BeB⁸⁺ at a bond length of 1.5: finding a lower bound with a short, complete proof

An electron moves around two fixed nuclei on the z axis: A, of charge 5, at z = −0.75, and B, of charge 4, at z = 0.75. The boron nucleus is A, not B. The electron's distances are a from A and b from B. E is the ground-state energy. In atomic units, without the constant Coulomb energy between A and B,
  H = −∇²/2 + V, with V = −5/a − 4/b.
A large variational calculation gives a computed E, which guides the searches but is not used in the proofs. The task is to prove a lower bound without a basis set, and to find an upper bound.

The configurations are |a − b| ≤ 1.5 ≤ a + b. Let c = (a² + b² − 2.25)/(2ab), the cosine of the angle between the directions to A and B. The lowest state is unique and has no nodes, so it is a function of a and b. With Δ = ∇²,
  |∇a|² = 1, |∇b|² = 1, ∇a·∇b = c, Δa = 2/a, Δb = 2/b.

The local energy of φ = exp(−S) is
  W = Hφ/φ = V + ΔS/2 − |∇S|²/2.
For any state ψ of this form, integration by parts gives ⟨ψ|H − W|ψ⟩ = ∫|∇ψ − ψ∇φ/φ|²/2 ≥ 0, so E ≥ inf W (Barta's inequality). Here S must be finite inside the region. It may have cusps, but no kink across a surface, which would add a delta function to W. To be checked by hand, the proof must be short, so allow at most 30 terms in the numerator of W minus a constant, as one fraction in a and b. Limits are for ε → 0⁺. Proved bounds are rounded outwards, the window comes from the printed bounds, and its percentage is rounded up.

A beam search adds simple terms to S one at a time, within that limit, with constants sized from the variational calculation. At each step it keeps up to three forms of S, judged by their gap to the computed E and the length of the numerator, and in all it tries about 35. The steps below retrace the winning form, and show in hindsight that all but the last fall short of the final bound. Each new term is compared with others that are picked afterwards, from those that do clearly worse, or from the best few of those that are too long for the search.

Start with S = αa + βb, for which
  W = (α − 5)/a + (β − 4)/b − α²/2 − β²/2 − αβc.
A search over simple configurations finds a few that bound inf W from above.
  At a = ε, b = 1.5 + ε (at A), εW tends to C₁ = α − 5, which must not be negative.
  At a = 1.4, b = 0.1 (between A and B, on the side of B), W is W₁ = −α²/2 + αβ − β²/2 + 5α/7 + 10β − 305/7.
  At a = 1.7, b = 0.2 (on the axis, on the side of B), W is W₂ = −α²/2 − αβ − β²/2 + 10α/17 + 5β − 390/17.
So inf W ≤ W₁/8 + 7W₂/8 + 11C₁/2 = −α²/2 − 3αβ/4 − β²/2 + 5811α/952 + 45β/8 − 50475/952, which is concave. Whatever the coefficients, that is at most −33.

Some candidates for a term γf, with all the coefficients optimized (computed):
  f | terms in the numerator | best γ | inf W
  a/(1 + b) | 21 | −4.6 | −26.7
  (a − b)⁵ | 48 | no gain (meaning under about 1% of what is left to gain)
  ln(3 + b) | 12 | no gain
  ln(5 + b²) | 18 | no gain
  (a − b)² | 15 | −0.65 | −16.3
The winning form has f = (a − b)², for which Δf = 12 − 4a/b − 4b/a − 4c, so that S = αa + βb + γ(a − b)² and
  W = (α − 5)/a + 2γ(a − b)/a + (β − 4)/b − 2γ(a − b)/b + 2γ − 2γc − (α + 2γ(a − b))²/2 − (β − 2γ(a − b))²/2 − c(α + 2γ(a − b))(β − 2γ(a − b)).
A search over simple configurations finds a few that bound inf W from above.
  At a = 1.7, b = 0.2 (on the axis, on the side of B), W is W₁ = −α²/2 − αβ − β²/2 + 10α/17 + 5β − 225γ/17 − 390/17.
  At a = 0.1, b = 1.4 (between A and B, on the side of A), W is W₂ = −α²/2 + αβ + 26αγ/5 − β²/2 − 26βγ/5 − 338γ²/25 + 10α + 5β/7 − 141γ/7 − 370/7.
  At a = 0.3, b = 1.6 (on the side of A), W is W₃ = −α²/2 − 5αβ/12 + 91αγ/60 − β²/2 − 91βγ/60 − 1183γ²/300 + 10α/3 + 5β/8 − 47γ/8 − 115/6.
So inf W ≤ W₁/15 + 854W₂/4335 + 1064W₃/1445 = −α²/2 − 3αβ/17 + 182αγ/85 − β²/2 − 182βγ/85 − 2366γ²/425 + 1290α/289 + 270β/289 − 156γ/17 − 7530/289, which is concave. Whatever the coefficients, that is at most −16.08.

Some candidates for a term δf, with all the coefficients optimized (computed):
  f | terms in the numerator | best δ | inf W
  a²/(0.2 + a²) | 51 | 0.047 | −16.29
  (a − b)³ | 28 | −0.14 | −15.38
  ln(2 + b) | 25 | no gain
  ab/(1 + ab) | 51 | −0.16 | −16.24
  ln(0.2 + a) | 25 | −0.035 | −16.26
The winning form has f = (a − b)³, for which Δf = −6a²/b + 30a + 6b²/a − 30b − 12ac + 12bc, so that S = αa + βb + γ(a − b)² + δ(a − b)³.
The optimum has α ≈ 3.99, β ≈ 1.13, γ ≈ −0.656 and δ ≈ −0.140. To leave room to round the coefficients, aim for E ≥ −15.4. No short proof of that is found, nor of E ≥ −15.46, so settle for E ≥ −15.6. The best bound proved along the way is E ≥ −15.4, with S = 199a/50 + 57b/50 − 33(a − b)²/50 − 7(a − b)³/50, but its proof is not short enough to check by hand.

Round the coefficients to fractions one at a time, optimizing the rest again. Repeat with larger denominators, and keep the shortest proof found. With S = 4a + 6b/5 − 2(a − b)²/3 − 2(a − b)³/15,
  ∂S/∂a = 4 − 4(a − b)/3 − 2(a − b)²/5
  ∂S/∂b = 6/5 + 4(a − b)/3 + 2(a − b)²/5
  ΔS = 8/a + 12/(5b) − 8 + 8a/(3b) + 8b/(3a) + 4a²/(5b) − 4a − 4b²/(5a) + 4b + 8c/3 + 8ac/5 − 8bc/5
Multiply W + 15.6 by D = 450ab, which is positive, one part at a time:
  D(V + 15.6) = −1800a − 2250b + 7020ab
  DΔS/2 = −675 + 135a + 2205b + 900a² − 1800ab + 900b² + 360a³ − 1080a²b + 1080ab² − 360b³
  D|∇S|²/2 = 4ab(30 − 10a + 10b − 3a² + 6ab − 3b²)² + (30 − 10a + 10b − 3a² + 6ab − 3b²)(9 + 10a − 10b + 3a² − 6ab + 3b²)(−9 + 4a² + 4b²) + 4ab(9 + 10a − 10b + 3a² − 6ab + 3b²)²
    = −2430 − 1890a + 1890b + 1413a² + 3258ab + 1413b² + 1380a³ − 4140a²b + 4140ab² − 1380b³ − 67a⁴ + 268a³b − 402a²b² + 268ab³ − 67b⁴ − 240a⁵ + 1200a⁴b − 2400a³b² + 2400a²b³ − 1200ab⁴ + 240b⁵ − 36a⁶ + 216a⁵b − 540a⁴b² + 720a³b³ − 540a²b⁴ + 216ab⁵ − 36b⁶
  N = D(W + 15.6) = 1755 + 225a − 1935b − 513a² + 1962ab − 513b² − 1020a³ + 3060a²b − 3060ab² + 1020b³ + 67a⁴ − 268a³b + 402a²b² − 268ab³ + 67b⁴ + 240a⁵ − 1200a⁴b + 2400a³b² − 2400a²b³ + 1200ab⁴ − 240b⁵ + 36a⁶ − 216a⁵b + 540a⁴b² − 720a³b³ + 540a²b⁴ − 216ab⁵ + 36b⁶
Put a = 3v/2 + w and b = 3/2 − 3v/2 + w, with 0 ≤ v ≤ 1 and w ≥ 0. Then
  4N = 270 − 405v − 1224w − 22275v² + 3744w² + 167184v³ − 167832v⁴ − 81648v⁵ + 104976v⁶
    Its terms come closest to cancelling near v = 0.99, w = 0.16, so try simple squares, including some that are small there, and choose among them by linear programming:
    = (1 − 7v)²(1 − v)²(167 + 2260v + 800v²) + 117v³(13 − 14v²)² + 102(1 − 6w)² + (1 + 10v + 75v² + 2831v³ + 22869v⁴)(1 − v)³ + v²(1 − v³)(11 + 63v²) + 72w² + 51v⁴
In the final forms, every term is a product of squares and of factors that are nonnegative in the allowed ranges, so W ≥ −15.6 everywhere, and E ≥ −15.6.

For an upper bound, try ψ = P exp(−S), with S = α(a + b) and P a polynomial. With the parameters optimized (computed), a constant polynomial gives −10.316. Add up to three more terms, one at a time, for as long as each closes at least 5% of the gap to the computed E and leaves the working short.
For the first of them, 13 candidates are tried. The best, and a few of those that do clearly worse, would give:
  b²: −12.726
  b⁴: −14.295
  (a − b)²: −12.923
  a²: −10.436
Keep b⁴.
The other 12 are tried for the next term, and are listed in the same way:
  ab: −14.399
  b²: −14.643
  b³: −14.767
Keep b³.
The other 11 are tried for the next term, and are listed in the same way:
  (a + b)²: −14.772
  b²: −14.943
  a: −14.834
Keep b².

Take S = 9(a + b)/2 and P = 1 − 19b⁴ + 34b³ − 18b². By the variational principle E ≤ ⟨WP² + |∇P|²/2⟩/⟨P²⟩, where ⟨X⟩ is the mean of X with weight exp(−2S). Here
  W = V + ΔS/2 − |∇S|²/2 = −1/(2a) + 1/(2b) − 81(1 + c)/4
  P² = 1 − 36b² + 68b³ + 286b⁴ − 1224b⁵ + 1840b⁶ − 1292b⁷ + 361b⁸
  |∇P|²/2 = 648b² − 3672b³ + 7938b⁴ − 7752b⁵ + 2888b⁶
Put a = 0.75(λ + μ) and b = 0.75(λ − μ). The volume element is proportional to λ² − μ², with μ from −1 to 1 and λ from 1 to ∞. Every integrand is then a polynomial times exp(−kλ), and the integrals Aₙ of λⁿ exp(−kλ) obey Aₙ = A₀ + nAₙ₋₁/k.
With the exact means, ⟨P²⟩ ≈ 40.9782 and ⟨WP² + |∇P|²/2⟩ ≈ −611.638, which proves E ≤ −14.925.

Together, −15.6 ≤ E ≤ −14.925, a window of 0.675. The continuum starts at 0, so the state is bound, and the window is at most 4.6% of its binding energy.